Bosons with three-body repulsion on the maple-leaf lattice at fixed chemical potential: moment bootstrap

Each site of the infinite maple-leaf lattice (the 3.3.3.3.6 tiling, whose bonds form disjoint hexagons, disjoint triangles and dimers) holds any number of bosons, n = b†b. A site has 2 hexagon bonds, 2 triangle bonds and 1 dimer bond.
H = −Σ_hexagon (b_i†b_j + h.c.) − 2 Σ_triangle (b_i†b_j + h.c.) − ¼ Σ_dimer (b_i†b_j + h.c.) + 15 Σ n_i(n_i − 1) + 5 Σ n_i(n_i − 1)(n_i − 2) − 12 Σ n_i.
Bound e, the lowest energy per site over all particle numbers.

Bounds and proved ranges are rounded outwards (lower ends down, upper ends up). Gaps come from the rounded bounds.

For a first lower bound, dropping (b_i − b_j)†(b_i − b_j) ≥ 0 from every bond leaves 15n(n − 1) + 5n(n − 1)(n − 2) − (73/4)n on each site. For n = 0, 1, 2, … this convex function starts 0, −73/4, −13/2, 261/4, so e ≥ −73/4.

Trial states give the upper bounds −12.155 from a mean-field product with ⟨n⟩ = 1.00 and |⟨b⟩| = 0.51; −12.623 from a product of clusters of 3 sites. A pair gas starts from n = 1 everywhere, with energy −12. Exciting a bond to the normalized first-order correction to its two sites costs Δ = 30, with matrix element τ = 2, 4 and 1/2 on hexagon, triangle and dimer bonds. Let ψ be the square root of a distribution that excites disjoint bonds with weight y² each, y = 0.062, 0.13 and 0.015. As ψ ≥ 0 and no off-diagonal element of H is positive, other hops can be dropped, and a bond that is excited with probability w adds at most w(Δ − 2τ/y). The monomer–dimer recursion gives w ≥ 0.003562, 0.01585 and 0.0002077. With 1, 1 and 1/2 bonds per site that adds at most −0.626, so e ≤ −12.626.

The bootstrap works with the moments of a large periodic lattice's ground state, which stays a ground state when averaged over the space group, complex conjugation and the global phase. Let 1 be a neighbour of site 0 across a hexagon bond, 2 be a neighbour across a triangle bond and 3 be a neighbour across a dimer bond, and average over the choices. Then
e = −12⟨n⟩ + 15⟨b†²b²⟩ + 5⟨b†³b³⟩ − 2⟨b₀†b₁⟩ − 4⟨b₀†b₂⟩ − ¼⟨b₀†b₃⟩.
Minimizing this under constraints that the ground state obeys gives a lower bound. For any operators O, the matrix ⟨O†O′⟩ is positive (positivity), and ⟨[H, O]⟩ = 0 (stationarity). As no O can lower the energy, the matrix G(O, O′) = ½⟨O†[H, O′] + O′†[H, O]⟩ is positive too (stability). For example,
G(b, b) = 12⟨n⟩ − 30⟨b†²b²⟩ − 15⟨b†³b³⟩ + 2⟨b₀†b₁⟩ + 4⟨b₀†b₂⟩ + ¼⟨b₀†b₃⟩
G(b†, b†) = −12 + 48⟨n⟩ + 75⟨b†²b²⟩ + 15⟨b†³b³⟩ − 2⟨b₀†b₁⟩ − 4⟨b₀†b₂⟩ − ¼⟨b₀†b₃⟩
G(n, n) = 2⟨b₀†b₁⟩ + 4⟨b₀†b₂⟩ + ¼⟨b₀†b₃⟩
G(b², b²) = −6⟨b†²b²⟩ − 90⟨b†³b³⟩ − 30⟨b†⁴b⁴⟩ + 4⟨b₀†²b₀b₁⟩ + 8⟨b₀†²b₀b₂⟩ + ½⟨b₀†²b₀b₃⟩
G(b†b², b†b²) = −18⟨b†²b²⟩ − 138⟨b†³b³⟩ − 105⟨b†⁴b⁴⟩ − 15⟨b†⁵b⁵⟩ + 4⟨b₀†²b₀b₁⟩ + 8⟨b₀†²b₀b₂⟩ + ½⟨b₀†²b₀b₃⟩ + 2⟨b₀†³b₀²b₁⟩ + 4⟨b₀†³b₀²b₂⟩ + ¼⟨b₀†³b₀²b₃⟩
G(b†², b†²) = 12 + 564⟨n⟩ + 906⟨b†²b²⟩ + 330⟨b†³b³⟩ + 30⟨b†⁴b⁴⟩ − 8⟨b₀†b₁⟩ − 16⟨b₀†b₂⟩ − ⟨b₀†b₃⟩ − 4⟨b₀†²b₀b₁⟩ − 8⟨b₀†²b₀b₂⟩ − ½⟨b₀†²b₀b₃⟩
G(b, b†b²) = −18⟨b†²b²⟩ − 60⟨b†³b³⟩ − 15⟨b†⁴b⁴⟩ + 2⟨b₀†²b₀b₁⟩ + 4⟨b₀†²b₀b₂⟩ + ¼⟨b₀†²b₀b₃⟩

The first rung is positivity for the operators 1, b₀², b₀³, and b, b† and n on site 0 and its 5 neighbours. Later rungs add stationarity and stability, which grow with the moments in use, and these groups of operators with their adjoints (not counting any that the first rung has):
hops (10 operators): b_i†b_j, n_j on bonds at site 0
far (48 operators): b within three steps
cubics (52 operators): b_i, n_i b_i, n_i b_j, b_i†b_j² on the hops' bonds
pairs (21 operators): b_i², b_i b_j there
quartics (31 operators): b_i†²b_i², b_i†²b_i b_j, n_i n_j there
integers: ⟨O†(n₀ − m)(n₀ − m − 1)O′⟩ is positive, for m = 0…3 and O of degree 2 or less
Each dual certificate is checked in interval arithmetic. Its residual is controlled by a priori bounds ⟨b†ᵏbᵏ⟩ ≤ 1.7, 0.98, 0.34, 0.19, … for k = 1, 2, …, which follow from G(bᵏ, bᵏ) ≥ 0.

Each row keeps the earlier constraints. Where there was a choice, the first column shows the gap that each candidate would leave, and the best was taken. Gaps to −12.626 are relative to the size of the best trial state's retained hopping energy, which is 1.21.
gap if added | added | moments | largest matrix | e ≥ | gap | seconds (other candidates excluded)
– | first rung | 19 | 7 | −18.427 | 479% | 0.02
– | stationarity and stability | 56 | 7 | −18.427 | 479% | 0.03
hops 128%, far 479%, cubics 67%, pairs 479%, quartics 390%, integers 465% | cubics | 287 | 32 | −13.437 | 67% | 0.1
hops 46%, far 59%, pairs 67%, quartics 52%, integers 58% | hops | 323 | 32 | −13.177 | 46% | 0.2
far 39%, pairs 46%, quartics 39%, integers 44% | far | 825 | 56 | −13.100 | 39% | 1
pairs 39%, quartics 31%, integers 36% | quartics | 1453 | 56 | −13.000 | 31% | 5
pairs 30%, integers 29% | integers | 1453 | 56 | −12.973 | 29% | 4
– | pairs | 1575 | 56 | −12.957 | 27% | 5
The last rung has 120 stationarity equations. Its gap is 42% without cubics, 39% without hops, 38% without far, 36% without stability, 36% without quartics, 30% without integers, 29% without pairs and 28% without stationarity.

Some optimal moments of the first and last rungs follow. They are uncertified, and quantities at an optimum use their unrounded values. Extremizing a moment on the last rung, with the energy held below the best trial state's, proves a range for it. A dash marks a first-rung moment that isn't in e, or a range that wasn't calculated.
moment | first rung | last rung | proved range
⟨n⟩ | 1.11 | 1.00 | 0.92 to 1.10
⟨b†²b²⟩ | 0.12 | 0.11 | 0.03 to 0.28
⟨b₀†b₁⟩ | 1.11 | 0.33 | 0.02 to 0.59
⟨b₀†b₂⟩ | 1.108 | 0.439 | –
⟨b₀†b₃⟩ | 1.108 | 0.291 | –
⟨n₀n₁⟩ | – | 0.996 | –
⟨b†³b³⟩ | 0.000 | 0.001 | –
The bounds leave open whether the density is exactly 1. In all, −12.957 ≤ e ≤ −12.626. Fitted to the last rung's moments, the operator A ≈ b₀ + 3.36n₀b₀ − 0.66 Σ_hexagon b_j − 0.89 Σ_triangle b_j − 0.21 Σ_dimer b_j + 0.41n₀ Σ_hexagon b_j + 0.41n₀ Σ_triangle b_j + 0.17n₀ Σ_dimer b_j − 0.26 Σ_hexagon n_j b_j − 0.62 Σ_triangle n_j b_j − 0.31 Σ_dimer n_j b_j has ⟨A†A⟩ = 0.0099 before rounding, against 1.0 for its first term alone, so its square is a nearly tight constraint.

With stationarity, stability, cubics, hops and far added, at other chemical potentials:
coefficient of Σ n | e ≥ | trial state's e | ⟨n⟩
3 | −0.84 | −0.64 | 0.22 to 0.58
−9/2 | −5.87 | −5.39 | 0.66 to 1.03
−39/2 | −21.61 | −20.40 | 0.98 to 1.51
−27 | −31.85 | −29.92 | 1.13 to 1.77